A donor in a parabolic wire

The confinement has ω_x = 0.1 and ω_y = 0.5. In effective atomic units and without spin, H = ½p² + 0.005x² + 0.125y² − 1/r. Enclose E, the lowest level with odd parity under x → −x, odd parity under y → −y and odd parity under z → −z, in the 3D continuum.

Bounds, including intermediate ones, are rounded outwards (lower ones down, upper ones up). Gaps and percentages come from the printed numbers.

Expanded, H = H₀ − 1/r with H₀ = ½p² + 0.005x² + 0.125y². Its normal modes have Ω = 0.1 along x, with one quantum of 0.1 for the odd parity; Ω = 0.5 along y, with one quantum of 0.5 for the odd parity, and motion along z is free. So its spectrum in the sector starts at E₀ = 0.9.

Dropping the harmonic terms leaves the Coulomb level n = 4, so E ≥ −1/32. Giving 0.12p² to the attraction puts its level n = 4 at −0.03125/0.24. Then H₀ − 0.12p² starts at 0.9·√0.76 ≥ 0.7846. Together, E ≥ 0.6543. From above, the trial function r³ e^(−λr) with nℓ, abs(m) = 4f, 2 has ⟨H⟩ = 0.5λ² − 0.25λ + 0.975/λ², and λ = 1.2 gives E ≤ 1.0971.

To prove E ≥ ε, show that H − ε has no negative eigenvalue. For a share t of the kinetic energy, write H − ε = [t(p² + λ²)/2 − 1/r] + W. The bracket is diagonal in the Sturmians, which are Coulomb functions with the common exponent λ and ⟨1/r⟩ = 1. Its entries are tλn − 1, with n = radial nodes + ℓ + 1, so only the first few are negative. If W ≥ 0, then W ≥ WP(PWP)⁻¹PW for any projector P (Aronszajn), and with P on a few Sturmians that leaves a finite matrix. For one function φ, with w = ⟨s, Wφ⟩ on each Sturmian s, the determinant changes sign, so that one negative eigenvalue is lifted, if ⟨φ, Wφ⟩ + Σw²/(tλn − 1) < 0. Sturmians left out of a table have w = 0.

Take t = 0.17, λ = 1.3 and ε = 0.676. Then H₀ − 0.085p² starts at 0.9·√0.83 ≥ 0.81993. That is at least ε + tλ²/2 = 0.81965, so W ≥ 0. For the single Sturmian φ with nℓ, abs(m) = 4f, 2,
  Wφ = [4.316/r − 1.521 + 0.005x² + 0.125y²]φ.
The table has each operator's element between s and φ at λ = 1. By scaling, w is their sum with the weights −1.521/1.3 = −1.17, 0.005/1.3³ ≈ 0.0022758 and 0.125/1.3³ ≈ 0.056896, plus 4.316 for s = φ.
s (nℓ, abs(m)) | overlap | x² | y² | w | tλn − 1 | w²/(tλn − 1)
4f, 2 | 4 | 30 | 30 | 1.411 | −0.116 | −17.16
5f, 2 | −√2 | −45√2/2 | −45√2/2 | −0.2282 | 0.105 | 0.4960
6f, 2 | 0 | 15 | 15 | 0.8876 | 0.326 | 2.417
6h, 4 | 0 | 6√15 | −6√15 | −1.269 | 0.326 | 4.940
6h, 2 | 0 | −6√5 | −6√5 | −0.7939 | 0.326 | 1.933
7f, 2 | 0 | −√30/2 | −√30/2 | −0.1620 | 0.547 | 0.04798
7h, 4 | 0 | −3√5 | 3√5 | 0.3664 | 0.547 | 0.2454
7h, 2 | 0 | √15 | √15 | 0.2292 | 0.547 | 0.09604
The last column and ⟨φ, Wφ⟩ = 1.411 add up to −5.6 < 0. That lifts the bracket's only negative entry, so E ≥ 0.676.

Now P takes all Sturmians with n ≤ N. The upper bound is Rayleigh–Ritz's in the same shells, with its own λ, and both are checked in interval arithmetic.
N | functions | λ | t | lower | upper | gap/binding | seconds, given λ
4 | 1 | 1.4 | 0.15 | 0.682 | 1.10 | 3.1 | 0.01
5 | 2 | 1.1 | 0.19 | 0.695 | 1.06 | 2.7 | 0.01
6 | 5 | 1.5 | 0.12 | 0.709 | 0.89 | 1.4 | 0.01
8 | 14 | 1.5 | 0.11 | 0.725 | 0.816 | 0.68 | 0.01
10 | 30 | 1.5 | 0.1 | 0.735 | 0.789 | 0.40 | 0.02
13 | 70 | 1.5 | 0.093 | 0.751 | 0.777 | 0.19 | 0.03
17 | 168 | 2 | 0.056 | 0.7598 | 0.7683 | 0.064 | 0.09
23 | 440 | 2 | 0.054 | 0.7651 | 0.7664 | 0.0097 | 0.6
The binding energy obeys 0.1336 ≤ E₀ − E ≤ 0.1349, and relative gaps use its lower end. The earlier lower bounds fall short of the best upper one by 597% (free atom), 84% (shared kinetic energy) and 68% (one-function projection).

Keeping only the lowest angular momenta, at N = 17 and the same λ, with t searched afresh:
max ℓ | its weight in ψ at N = 23 (uncertified) | lower | upper
3 | 0.4811 | 0.670 | 1.04
5 | 0.3005 | 0.710 | 0.87
7 | 0.1344 | 0.727 | 0.812
9 | 0.0532 | 0.740 | 0.787
11 | 0.0199 | 0.750 | 0.776

The best Ritz function's moments (uncertified), with the first trial's in brackets, are ⟨1/r⟩ ≈ 0.188 (0.300), ⟨x²⟩ ≈ 12.1 (5.21), ⟨y²⟩ ≈ 2.96 (5.21) and ⟨z²⟩ ≈ 23.9 (5.21).

Other levels, bounded the same way:
sector | level | lower | upper | level − E ≥ | ≤
even in x, even in y, even in z | 1 | −0.40742 | −0.40741 | −1.17382 | −1.17251
even in x, even in y, odd in z | 1 | 0.08226 | 0.08230 | −0.68414 | −0.68280
odd in x, even in y, even in z | 1 | 0.11163 | 0.11164 | −0.65477 | −0.65346

Varying a factor on the confining frequencies:
factor | E₀ | binding at least | at most
0.3 | 0.27 | 0.09276 | 0.09280
0.7 | 0.63 | 0.12005 | 0.12080
1 | 0.9 | 0.1336 | 0.1349
1.4 | 1.26 | 0.1467 | 0.1523